Choosing moments to bound the energy of [4]radialene in the extended Hubbard model

The molecule is C₈H₈, with the SMILES C=C1C(=C)C(=C)C1=C. Its eight carbons, numbered in that order, have one π orbital each, and the eight bonds are 1–2–3–4, 5–6, 7–8, 2–7, 3–5 and 5–7. The Hamiltonian is H = −t Σ hᵢⱼ + U Σ nᵢ↑nᵢ↓ + V Σ (nᵢ − 1)(nⱼ − 1), where hᵢⱼ = Σσ (c†ᵢσ cⱼσ + h.c.) hops along a bond. Here t = 1, U = 4 and V = 1 on the bonds, so energies are in units of t.

E₀ is the lowest energy of this finite lattice model with eight π electrons. Which of 12 families of constraints raise a lower bound on it most?

Bounds are rounded outwards (lower ones down, upper ones up), and in the table of candidates, shares between 1.5% and 2% are rounded down. Unless stated otherwise, gaps and percentages come from the printed numbers.

The Hückel levels are ±2.414, ±1 (twice) and ±0.414, so eight free electrons close a shell below a gap of 0.828, at a total of −9.66. With the interaction, the best determinant found, which breaks spin symmetry with |n↑ − n↓| up to 0.80, gives E₀ ≤ −4.339, and a Lanczos vector of spin 0 over 4900 determinants gives E₀ ≤ −5.199. Their difference, 0.860, serves as the correlation energy.

A ground state makes the matrix ⟨A†B⟩ positive semidefinite for A, B in any list of operators, and has ⟨A†(Σnᵢ − 8)⟩ = 0, so the least ⟨H⟩ under these conditions is a lower bound. The first list has 1, cᵢσ, nᵢ, nᵢ↑nᵢ↓, cᵢ↑cᵢ↓, the spins Sᵢ and their adjoints. Averaging over spin rotations, particle–hole conjugation and the eight permutations of the atoms that preserve H leaves 34 unknown moments, and the bound is −9.657, which up to rounding is no better than dropping the interaction. No state has the optimal moments found. They make atom 2 empty, single and double with probabilities p₀ = 0.000, p₁ = 1.000 and p₂ = 0.000, for which Cauchy–Schwarz limits √(⟨h₁₂⟩² + ⟨h₂₃⟩² + ⟨h₂₇⟩²) to √(8p₁)(√p₀ + √p₂) = 0.00, yet they have √(1.707² + 0.707² + 0.707²) = 1.98.

At atom 2 the equations of motion are
  [c₂↑, H] = −c₁↑ − c₃↑ − c₇↑ + 4n₂↓c₂↑ + φc₂↑,
  [n₂↓c₂↑, H] = 4n₂↓c₂↑ + φn₂↓c₂↑ − (n₂↓c₁↑ − S⁻₂c₁↓ + c†₁↓c₂↑c₂↓) − (n₂↓c₃↑ − S⁻₂c₃↓ + c†₃↓c₂↑c₂↓) − (n₂↓c₇↑ − S⁻₂c₇↓ + c†₇↓c₂↑c₂↓),
where φ = (n₁ − 1) + (n₃ − 1) + (n₇ − 1) is the potential of the other atoms.
They suggest some of these 12 candidates, each taken together with adjoints, spin-rotated images and i ↔ j:
- Hubbard operators: nᵢ↓cᵢ↑ on the 8 atoms
- bond hops: c†ᵢσ cⱼσ′ on the 8 bonds
- bond pairs: cᵢσ cⱼσ′ on the 8 bonds
- spin-dressed electrons: Sᶻᵢcⱼ↑ + S⁻ᵢcⱼ↓ on the 8 bonds
- charge-dressed electrons: nᵢcⱼ↑ on the 8 bonds
- pair-dressed holes: c†ⱼ↓cᵢ↑cᵢ↓ on the 8 bonds
- spin-3/2 operators: S⁺ᵢcⱼ↓ on the 8 bonds
- distant hops: c†ᵢσ cₖσ′ on the 10 pairs i, k two bonds apart
- distant pairs: cᵢσ cₖσ′ on the 10 pairs i, k two bonds apart
- three-site operators: the spin-½ parts of c†cc, one factor per atom, on the 12 connected triples
- three-site density matrices: ρ ⪰ 0 on the 12 connected triples
- stationarity conditions: ⟨[H, A†B]⟩ = 0, true of any eigenstate, for A and B of the form cᵢ↑ or nᵢ↓cᵢ↑

Each round tries every candidate left. The table gives the share of the remaining gap that it closes, and the best is kept. A row ends when its family is kept. We stop after six rounds. Figures for sets whose bounds aren't printed use unrounded values.

candidate | round 1 | round 2 | round 3 | round 4 | round 5 | round 6
Hubbard operators | 61% | 19% | 1% | 1.5% | 11% | 32%
bond hops | 81%
bond pairs | 39% | 26% | 3% | 1% | 5% | 10%
spin-dressed electrons | 0% | 28% | 12% | 28%
charge-dressed electrons | 60% | 11% | 0% | 0% | 6% | 21%
pair-dressed holes | 44% | 1.6% | 1% | 0% | 7% | 17%
spin-3/2 operators | 0% | 4% | 0% | 0% | 0% | 0%
distant hops | 0% | 53%
distant pairs | 0% | 0% | 0.3% | 0% | 0% | 0.1%
three-site operators | 0% | 34% | 1% | 0.2% | 40%
three-site density matrices | 65% | 23% | 13%
stationarity conditions | 0% | 0% | 1.9% | 5% | 1.9% | 4%

round | added | moments | largest block | seconds for the kept set | E₀ ≥ | gap/correlation energy
1 | bond hops | 62 | 6 | 0.03 | −6.058 | 100%
2 | distant hops | 99 | 8 | 0.04 | −5.604 | 47%
3 | three-site density matrices | 148 | 8 | 0.07 | −5.550 | 41%
4 | spin-dressed electrons | 155 | 8 | 0.07 | −5.453 | 30%
5 | three-site operators | 268 | 24 | 0.2 | −5.351 | 18%
6 | Hubbard operators | 293 | 26 | 0.2 | −5.303 | 12%

The distant hops work together with the bond hops: they raise the bound by under 0.001 in round 1, but by 0.454 in round 2. Once the bond hops are in, the gain from three-site density matrices falls from 2.912 to 0.195. Leaving one family out of the final set multiplies its gap by 3.3 (bond hops), 1.13 (distant hops), 1.18 (three-site density matrices), 2.1 (spin-dressed electrons), 2.2 (three-site operators) and 1.46 (Hubbard operators).

Here are some uncertified moments of the optima found, beside the symmetry-averaged trial state's. Some spin correlations are left out.

moment | round 1 | round 2 | round 6 | trial state
⟨n₁↑n₁↓⟩ | 0.085 | 0.093 | 0.098 | 0.098
⟨n₂↑n₂↓⟩ | 0.135 | 0.127 | 0.141 | 0.139
⟨h₁₂⟩ | 1.236 | 1.351 | 1.386 | 1.423
⟨h₂₃⟩ | 0.951 | 0.713 | 0.652 | 0.600
⟨S₁·S₂⟩ | – | – | −0.454 | −0.475
⟨S₂·S₃⟩ | – | – | −0.109 | −0.095

The mean occupations per one-electron orbital, each rounded on its own, are:

level | round 1 | round 2 | round 6 | trial state
−2.414 | 1.896 | 1.884 | 1.916 | 1.901
−1.000 | 1.964 | 1.875 | 1.804 | 1.801
−0.414 | 1.685 | 1.586 | 1.618 | 1.648
0.414 | 0.315 | 0.414 | 0.382 | 0.352
1.000 | 0.036 | 0.125 | 0.196 | 0.199
2.414 | 0.104 | 0.116 | 0.084 | 0.098

With the multipliers checked in interval arithmetic, the families kept give −5.303 ≤ E₀ ≤ −5.199. For other values of V, here is the bracket with the first list and Hubbard operators, and the share of it that one more family closes.

V | 0 | 0.5 | 2 | 4
E₀ ≤ | −4.435 | −4.786 | −6.390 | −17.491
E₀ ≥ | −5.048 | −5.864 | −10.348 | −20.586
bond hops | 0% | 41% | 72% | 71%
bond pairs | 0% | 0% | 0% | 0%
spin-dressed electrons | 59% | 27% | 9% | 3%
charge-dressed electrons | 16% | 54% | 77% | 86%
pair-dressed holes | 7% | 4% | 5% | 2%
spin-3/2 operators | 0% | 0% | 0% | 0%
distant hops | 0% | 0.1% | 1% | 0%
distant pairs | 0% | 0% | 0% | 0%
three-site operators | 14% | 7% | 1% | 19%
three-site density matrices | 1% | 32% | 58% | 69%
stationarity conditions | 0% | 0% | 0% | 0%